Band minimum with Raman-type spin–orbit coupling, in a hexagonal lattice with plane group p6

A spin-½ particle in the infinite plane has H = p² + 0.6 p₁σy + 0.05 σz + V, where p₁ and p₂ are the components of −i∇ along ∇x and across it (on the side of ∇y), and

V = −0.3 C₁ − 0.2 C₂
C₁ = cos x + cos y + cos(x − y)
C₂ = cos(3x − y) + cos(2x − 3y) + cos(x + 2y)

The coordinates are the phases bᵢ·r of the cell's reciprocal basis, so ∇² = ∂x² + ∂x∂y + ∂y², with energies in units of ħ²b₁²/2m. Reciprocal vectors G = (h, j) have integer entries, and |G|² = h² + hj + j². Bound its least energy E₁ over all Bloch vectors. Γ is the point k = 0.

Bounds are rounded outwards (lower ones down, upper ones up), and squared distances are rounded up. Percentages come from the printed numbers.

Term by term, V ≥ v = −(0.3×3 + 0.2×3) = −1.5. First bound E₀, the least energy of p² + V, whose eigenfunction is positive and so fully symmetric.

function | t = p² | mean square
f₁ = 1 | 0 | 1
f₂ = cos x + cos y + cos(x − y) | 1 | 3/2
f₃ = cos(2x − y) + cos(x − 2y) + cos(x + y) | 3 | 3/2
f₄ = cos 2x + cos 2y + cos(2x − 2y) | 4 | 3/2
f₅ = cos(3x − y) + cos(2x − 3y) + cos(x + 2y) | 7 | 3/2
f₆ = cos(3x − 2y) + cos(2x + y) + cos(x − 3y) | 7 | 3/2
f₇ = cos 3x + cos 3y + cos(3x − 3y) | 9 | 3/2
f₈ = cos(4x − 2y) + cos(2x − 4y) + cos(2x + 2y) | 12 | 3/2
f₉ = cos(4x − y) + cos(3x − 4y) + cos(x + 3y) | 13 | 3/2

C₁f₁ = f₂
C₂f₁ = f₅
Vf₁ = −0.3 f₂ − 0.2 f₅
C₁f₂ = (3/2) f₁ + f₂ + f₃ + (1/2) f₄
C₂f₂ = (1/2) f₃ + (1/2) f₄ + (1/2) f₆ + (1/2) f₇ + (1/2) f₈ + (1/2) f₉
Vf₂ = −0.45 f₁ − 0.3 f₂ − 0.4 f₃ − 0.25 f₄ − 0.1 f₆ − 0.1 f₇ − 0.1 f₈ − 0.1 f₉

Orthogonal to f₁ and f₂, p² + V ≥ t + v ≥ 3 − 1.5 = 1.5. So E = −0.188 is a lower bound if the Schur complement of p² + V − E on f₁ and f₂ is nonnegative. Each other function lowers that by at most the product of its couplings over t + v − E, which leaves [[a, b], [b, c]], with
a = 0.188 − 0.06/5.688 ≥ 0.1774
c = 1.332 − 0.24/1.688 − 0.09375/2.688 − 0.015/5.688 − 0.015/7.688 − 0.015/10.688 − 0.015/11.688 ≥ 1.1476
b = −0.45
As a > 0 and ac ≥ b², E₀ ≥ −0.188. From above, f₁ + u f₂ has energy (−0.9 u + 1.05 u²)/(1 + 1.5 u²), and u = 0.35 gives E₀ ≤ −0.157. More functions give −0.1787 ≤ E₀ ≤ −0.1786.

Without V the least energy is min [p² − √(0.36 p² + 0.0025)] = −349/3600, so E₁ ≥ −1.597. Multiplying the minimizing spinor plane wave by that eigenfunction gives E₁ ≤ E₀ − 349/3600 ≤ −0.275. Completing squares, H = (p₁ + 0.3σy)² + p₂² − 0.09 + 0.05σz + V. A gauge field, even a matrix one, can't bring the kinetic energy below that of the spinor's modulus, so this diamagnetic inequality gives E₁ ≥ E₀ − 0.09 − 0.05 ≥ −0.319. Or give a share s of p² to the spin terms and the rest to V, and add the two parts' least energies. These rows include the best of s = 0.1, 0.2, …, 0.9:

s | spin part ≥ | lattice part ≥ | E₁ ≥
0.2 | −0.452 | −0.228 | −0.680
0.4 | −0.228 | −0.305 | −0.533
0.6 | −0.155 | −0.432 | −0.587

V's symmetries that keep the two axes, with the spin turned to match, leave 1/2 of the zone, a quadrilateral with corners (2/3, −1/3), (1/3, 1/3), (1/3, −2/3) and (−1/3, 2/3). Keep 146 spinor waves, and use H ≥ p² − 0.6 |p| − 1.55 on the rest, with |p| ≥ |G| − max |k|, in a Schur complement at energy 0.4, to get a lower matrix. Cut the domain into cells, and let μ be the lower matrix's least eigenvalue at k, which is at most the lowest band there. For any point c, μ − |k − c|² is concave in k, so its least value at the corners bounds the whole cell. With rounded entries, eight triangles give E₁ ≥ −0.339:

corners | μ there | c | squared distance to c | least difference
(1/6, 1/6), (−1/6, 1/3), (−1/3, 2/3) | −0.273, −0.235, −0.242 | (−0.05, 0.39) | 0.049, 0.024, 0.079 | −0.322
(1/6, 1/6), (0, 0), (−1/6, 1/3) | −0.273, −0.266, −0.235 | (0.08, 0.1) | 0.018, 0.025, 0.058 | −0.293
(1/6, 1/6), (1/3, 1/3), (−1/3, 2/3) | −0.273, −0.242, −0.242 | (0, 0.44) | 0.057, 0.087, 0.087 | −0.330
(1/3, −1/6), (0, 0), (1/6, 1/6) | −0.273, −0.266, −0.273 | (0.18, 0) | 0.026, 0.033, 0.026 | −0.299
(1/2, −1/2), (1/3, −2/3), (0, 0) | −0.226, −0.242, −0.266 | (0.15, −0.31) | 0.093, 0.096, 0.073 | −0.339
(2/3, −1/3), (1/3, −1/6), (1/6, 1/6) | −0.242, −0.273, −0.273 | (0.39, −0.05) | 0.079, 0.024, 0.049 | −0.322
(2/3, −1/3), (1/3, 1/3), (1/6, 1/6) | −0.242, −0.242, −0.273 | (0.44, 0) | 0.087, 0.087, 0.057 | −0.330
(2/3, −1/3), (1/2, −1/2), (0, 0) | −0.242, −0.226, −0.266 | (0.31, −0.15) | 0.096, 0.093, 0.073 | −0.339

Ritz's value at (19/64, 0), found by the bisection below, gives E₁ ≤ −0.284667. The slack is the distance to the best upper bound, as a share of E₀ − E₁ ≈ 0.106. Now bisect the worst cell repeatedly, each half keeping its parent's bound if that is better. Here the corner values and distances aren't rounded.

method | E₁ ≥ | slack | time
diamagnetic | −0.319 | 32% | –
sharing, s = 0.4 | −0.533 | 234% | –
two triangles | −0.575 | 274% | 50 ms
eight triangles | −0.338 | 50% | 0.3 s
30 triangles | −0.2873 | 2.5% | 1.2 s
120 triangles | −0.284676 | 0.0085% | 5.0 s

So −0.284676 ≤ E₁ ≤ −0.284667. At Γ the band is at least −0.266, so the minimum isn't there. The spin terms gain between 1.09 and 1.10 times what they do without V. At other couplings:

spin–orbit terms times | E₀ − E₁ | without V | a near-best k
0.5 | [0.057, 0.058] | 0.050 | (0, 0)
1 | [0.105, 0.107] | 0.097 | (0.30, 0)
1.5 | [0.224, 0.225] | 0.206 | (0.50, 0)